Four bosons in a tilted box with a barrier, in one dimension

Four bosons (ħ = m = 1) move in the continuum between hard walls at x = ±3, in the potential v(x) = 0.05x + 0.5χ[0, 1], where χ is 1 on its interval and 0 elsewhere. They have the Gaussian repulsion w(r) = 2 exp(−4r²). E is the lowest level, and E′ the second level.

Bounds, including those on one-particle levels and Onsager's cost, are rounded outwards (lower ones down, upper ones up). Gaps come from the printed numbers.

The lowest one-particle levels are:
orbital | free wavenumber | energy to first order in v | certified at least
1 | (1/6)π | 0.137 + 0.152 | 0.228
2 | (1/3)π | 0.548 + 0.049 | 0.635
3 | (1/2)π | 1.234 + 0.083 | 1.306
Dropping w gives E ≥ 4 × 0.228 = 0.912.

Onsager: w is positive definite, so the four particles with countercharges 0.7, 0.8, 0.7 and 0.6 at −1.75, −0.75, 0.5 and 1.75 have energy ≥ 0, self-terms included. In place of their repulsion, v gains 0.7w(|x + 1.75|) + 0.8w(|x + 0.75|) + 0.7w(|x − 0.5|) + 0.6w(|x − 1.75|), at a cost of ½(4 + 0.7² + 0.8² + 0.7² + 0.6²)w(0) + 0.56w(1) + 0.98w(1.25) + 0.49w(2.25) + 0.48w(2.5) + 0.42w(3.5) ≤ 6.005. The new levels give E ≥ 4 × 1.298 − 6.005 = −0.813, worse than dropping w.

A preliminary trial state gives E ≤ 2.68. Bazley's inequality w ≥ P[P(w + c)⁻¹P]⁻¹P − c holds for any projection P and shift c > 0. If P keeps the orbital products with energy under the cutoff 2.68 + 6c, all others stay at or above 2.68, and a finite matrix gives the bound. Projected singly, the pairs in the orbitals (1,1,1,1), even or odd under exchange, would trade means for harmonic means:
pair | number | ⟨w⟩ | 1/⟨1/(w + 0.2)⟩ − 0.2
(1,1) even | 6 | 0.502 | 0.124
First order is about 0.912 + 6 × 0.502 ≈ 3.924. The cutoff 3.88 keeps 14 states and gives 1.875. The best trial state's main configurations in the first eight orbitals have these uncertified weights.
orbitals | energy | in that matrix's lowest state | in the best trial state
(1,1,1,1) | 4 × 0.228 = 0.912 | 0.6304 | 0.4139
(1,1,1,2) | 3 × 0.228 + 0.635 = 1.319 | 0.2849 | 0.3812
(1,1,1,3) | 3 × 0.228 + 1.306 = 1.990 | 0.0423 | 0.0832
(1,2,2,2) | 0.228 + 3 × 0.635 = 2.133 | 0.0126 | 0.0414
(1,1,2,3) | 2 × 0.228 + 0.635 + 1.306 = 2.397 | 0.0049 | 0.0124
(1,1,2,2) | 2 × 0.228 + 2 × 0.635 = 1.726 | 0.0137 | 0.0099
(1,1,3,3) | 2 × 0.228 + 2 × 1.306 = 3.068 | 0.0062 | 0.0079
all others | – | 0.0050 | 0.0501

Rayleigh–Ritz gives upper bounds, and gaps are relative to w's effect, 1.74.
c | cutoff | states | lower | upper | gap | time
0.2 | 3.88 | 14 | 1.87 | 2.84 | 56% | 60 ms
0.7 | 6.88 | 45 | 2.38 | 2.71 | 19% | 60 ms
1.5 | 11.68 | 125 | 2.594 | 2.669 | 4.3% | 80 ms
3 | 20.68 | 373 | 2.648 | 2.659 | 0.63% | 0.19 s
5 | 32.68 | 897 | 2.65596 | 2.65695 | 0.057% | 0.69 s
At the fixed cutoff 20.68, c = 0.15 gives 2.5748, c = 1.5 gives 2.6400, c = 3 gives 2.6480 and c = 3.3 gives only the omitted states' 20.68 − 6 × 3.3 = 0.88. Altogether 2.65596 ≤ E ≤ 2.65695.

The same method encloses the other states.
state | bound without w | main orbitals and weight | lower | upper | minus E
second level | 1.319 | (1,1,2,2), 48% | 3.3288 | 3.3300 | [0.67185, 0.67404]
third level | 1.726 | (1,1,1,1), 20% | 3.9244 | 3.9258 | [1.26745, 1.26984]

Other repulsions give:
w | E | E′ − E
0.2 exp(−4r²) | [1.19100, 1.19136] | [0.39992, 0.40072]
0.5 exp(−4r²) | [1.5258, 1.5274] | [0.4427, 0.4467]
exp(−4r²) | [1.9659, 1.9702] | [0.5348, 0.5444]
3 exp(−4r²) | [3.192, 3.207] | [0.756, 0.788]